The order of the low levels of Li₃⁷⁺ (line with spacings R and 3R/2, R = 0.8 bohr)

Two electrons move in the continuum around fixed nuclei: Li(1), Li(2) and Li(3) lie on a line in that order, with spacings R and 3R/2, where R = 0.8. In atomic units Ĥ = h₁ + h₂ + 1/r₁₂, with h = −∇²/2 − 3/r_Li(1) − 3/r_Li(2) − 3/r_Li(3). Energies omit the nuclear repulsion, 9/0.8 + 9/1.2 + 9/2 = 23.25. The point group is C∞v, of whose rotations about the z axis only multiples of 45° are used to sort the states. Levels are numbered 1¹Σ⁺, 2¹Σ⁺, … in each sector. How much of their order can be proved?

Bounds are rounded outwards (lower ones down, upper ones up). Gaps come from the printed numbers.

The states of h below −1.85 are counted by the eigenvalues above 1 of its Birman–Schwinger kernel. Expanding that in 1950 Sturmians, with a bound on the rest, shows that eigenvalue number 32 is at most 0.98, so there are only 31: 11×σ + 6×π + 3×δ + φ. Gaussian orbitals |i⟩ approximate those, and 3×π + 5×σ + δ more allow for correlation. Bounds on their residuals prove h ≥ Σ eᵢ|i⟩⟨i| − 1.85(1 − P), where P projects on all 44. These are the main ones used below, with their radius about the centre of charge, their mean inverse distance from each kind of centre (which shows where they sit) and their e:

orbital | √⟨r²⟩ | ⟨1/r_Li(1)⟩ | ⟨1/r_Li(2)⟩ | ⟨1/r_Li(3)⟩ | e
1σ | 0.687 | 1.91 | 2.67 | 0.75 | −11.178
2σ | 1.04 | 1.40 | 1.17 | 2.04 | −8.818
3σ | 1.06 | 1.72 | 1.69 | 1.69 | −7.739
1π | 1.10 | 0.97 | 1.18 | 0.71 | −5.590

Without repulsion a configuration has its bare energy, the sum of its e. A state with an electron outside P is only known to lie above −11.178 − 1.85 = −13.028, a ceiling on every bound from these orbitals. Bazley's projection restores part of the repulsion: by Cauchy–Schwarz, 1/r₁₂ is at least the operator that is (Q r₁₂ Q)⁻¹ on a set Q of configurations and 0 elsewhere, so that replacement lowers every level. Here Q holds all 1936 products, and the true Ĥ in the same space gives upper bounds (41 s). Each gap is relative to the level's distance below the one-electron ion at −11.171.

level | leading configuration (uncertified) | its bare energy | lower | upper | gap
1¹Σ⁺ | (1σ)² 97% | −11.178 − 11.178 = −22.356 | −20.772 | −20.668 | 1.1%
1³Σ⁺ | 1σ 2σ 97% | −11.178 − 8.818 = −19.996 | −19.186 | −19.170 | 0.20%
2¹Σ⁺ | 1σ 2σ 88% | −11.178 − 8.818 = −19.996 | −18.956 | −18.917 | 0.50%
2³Σ⁺ | 1σ 3σ 97% | −11.178 − 7.739 = −18.917 | −17.957 | −17.927 | 0.44%
3¹Σ⁺ | 1σ 3σ 79% | −11.178 − 7.739 = −18.917 | −17.457 | −17.313 | 2.3%
4¹Σ⁺ | (2σ)² 85% | −8.818 − 8.818 = −17.636 | −16.511 | −16.443 | 1.3%
3³Σ⁺ | 2σ 3σ 99% | −8.818 − 7.739 = −16.557 | −15.876 | −15.858 | 0.38%
1³Π | 1σ 1π 98% | −11.178 − 5.590 = −16.768 | −15.850 | −15.828 | 0.47%
1¹Π | 1σ 1π 96% | −11.178 − 5.590 = −16.768 | −15.713 | −15.664 | 1.1%

The same calculation puts every other level at −15.058 or above, so exactly 4·1 + 1·2 + 3·3 + 1·6 = 21 states lie lower, counting each level's spin and spatial degeneracy. The proved order is 1¹Σ⁺ < 1³Σ⁺ < 2¹Σ⁺ < 2³Σ⁺ < 3¹Σ⁺ < 4¹Σ⁺ < 3³Σ⁺ < 1³Π < 1¹Π. Repulsion puts 3³Σ⁺ below 1¹Π, although 2σ 3σ starts 0.211 above 1σ 1π.

Separate Temple–Lehmann bounds with correlated Gaussians narrow 1¹Σ⁺ to [−20.674620, −20.674393], 1³Σ⁺ to [−19.171386, −19.171044], 2¹Σ⁺ to [−18.9215, −18.9198], 3¹Σ⁺ to [−17.3272, −17.3235], 4¹Σ⁺ to [−16.4558, −16.4488] and 1³Π to [−15.83196, −15.83012].

Where one configuration makes up at least half of both a triplet and a singlet of the same symmetry, the best of these enclosures test Hund's rule. The means are those of the pure configuration in each spin:

configuration | levels | ⟨r₁₂⟩ | ⟨1/r₁₂⟩ | singlet − triplet | lower level
1σ 2σ | 1³Σ⁺, 2¹Σ⁺ | 1.36, 1.09 | 0.859, 1.29 | [0.249544, 0.251586] | triplet
1σ 3σ | 2³Σ⁺, 3¹Σ⁺ | 1.21, 1.06 | 0.969, 1.56 | [0.5998, 0.6335] | triplet
1σ 1π | 1³Π, 1¹Π | 1.21, 1.09 | 0.968, 1.19 | [0.11712, 0.16796] | triplet